Nucleation of superconductivity at a surface in a reversing magnetic field

The linearized Ginzburg–Landau operator H = −∂²/∂x² + (−i∂/∂y − A(x))² acts in the continuum half-plane, with ∂ψ/∂x = 0 at x = 0. The field B = A′ is −1 for 0 < x < 1.5 and 1 for x > 1.5, and A(0) = 0. Enclose E, the bottom of the spectrum.

Bounds are rounded outwards (lower ones down, upper ones up), and the least values of G and the parabolas' minima are rounded down. Gaps come from the printed numbers.

Here A = −x and x − 3 in turn. For ψ = e^(iky)f(x), the potential for f is (A − k)², with lowest level E(k).

From above, take f = 16 − x² on 0 < x < 4, and 0 elsewhere.
x | ∫f² | ∫f′² | ∫Af² | ∫A²f²
0 to 1.5 | 55923/160 | 9/2 | −31923/128 | 1083447/4480
1.5 to 4 | 18875/96 | 485/6 | −60125/384 | 474125/2688
The best k is ⟨A⟩ ≈ −0.7434, with energy 0.1563 + 0.7658 − 0.5526, so E ≤ 0.370.

At k = −0.7, for any continuous F, expanding ∫(f′ + Ff)² ≥ 0 bounds E(k) by the least of G = F′ − F² + (A + 0.7)².
x | F | G | least
0 to 0.25 | 0.04x | 0.53 − 1.4x + 0.9984x² | 0.242
0.25 to 0.5 | −0.05 + 0.24x | 0.7275 − 1.376x + 0.9424x² | 0.275
0.5 to 0.75 | −0.07 + 0.28x | 0.7651 − 1.3608x + 0.9216x² | 0.262
0.75 to 1 | −0.07 + 0.28x | 0.7651 − 1.3608x + 0.9216x² | 0.262
1 to 1.25 | 0.01 + 0.2x | 0.6899 − 1.404x + 0.96x² | 0.245
1.25 to 1.5 | 0.21 + 0.04x | 0.4859 − 1.4168x + 0.9984x² | 0.274
1.5 to 1.75 | 0.21 + 0.04x | 5.2859 − 4.6168x + 0.9984x² | 0.264
1.75 to 2 | −0.21 + 0.28x | 5.5259 − 4.4824x + 0.9216x² | 0.247
2 to 2.25 | −0.61 + 0.48x | 5.3979 − 4.0144x + 0.7696x² | 0.261
2.25 to 2.5 | −0.88 + 0.6x | 5.1156 − 3.544x + 0.64x² | 0.255
2.5 to 2.75 | −1.08 + 0.68x | 4.8036 − 3.1312x + 0.5376x² | 0.258
2.75 to 3 | −1.08 + 0.68x | 4.8036 − 3.1312x + 0.5376x² | 0.244
above 3 | −1.44 + 0.8x | 4.0164 − 2.296x + 0.36x² | 0.355
The boundary term has the right sign, as F(0) = 0 ≥ 0, so E(−0.7) ≥ 0.242, against an uncertified estimate of 0.345.

Outside −4 ≤ k ≤ 2.5, |A − k| ≥ 2.5 for 0 ≤ x ≤ 1.5. Any zero of A − k then has 2.5 magnetic lengths of uniform field on each side. Cut out with Neumann ends, that oscillator starts above 0.98|B|, and the potential is higher everywhere else, so E(k) ≥ 0.98. In between, E(k) − k² is a minimum of functions linear in k, so it's concave and lies above its chords. Fine step potentials bound E(k) at each node:
k | E(k) ≥ | parabola below E back to the last node (rounded) | its minimum
−4 | 9.418 | – | –
−1 | 0.395 | k² + 1.9923k + 1.3873 | 0.395 at −1
−0.77 | 0.343 | k² + 1.5439k + 0.9389 | 0.342 at −0.77
−0.7 | 0.344 | k² + 1.4843k + 0.8930 | 0.342 at −0.742
−0.6 | 0.359 | k² + 1.4500k + 0.8690 | 0.344 at −0.7
0 | 0.734 | k² + 1.2250k + 0.7340 | 0.359 at −0.6
1.2 | 0.999 | k² − 0.9792k + 0.7340 | 0.494 at 0.49
2.5 | 0.999 | k² − 3.7000k + 3.9990 | 0.576 at 1.85
The weakest stretch, −0.77 to −0.7, gives E ≥ 0.342.

Finite elements at k = −0.743 give E ≤ 0.343409. Adding nodes where the bound is weakest, with each E(k) bounded to five places:
nodes | weakest k | lower | gap/max abs(B) | seconds
2 | −0.10 | −5.8 | 6.1 | 0.5
4 | −0.91 | −0.11 | 0.45 | 0.8
7 | −0.77 | 0.3404 | 0.0030 | 1
9 | −0.75 | 0.343331 | 7.8e-5 | 2
With 9 nodes, the parabolas stay above the unrounded upper bound outside [−0.77, −0.7], so any minimizing k lies there.

At k = −0.743, ⟨x⟩ ≈ 1.19, ⟨(A − k)²⟩ ≈ 0.210 and E″ ≈ 1.6, and the regions hold 0.67305 and 0.32695 of the state (uncertified). The band dips at least 0.656 below the bulk Landau level 1.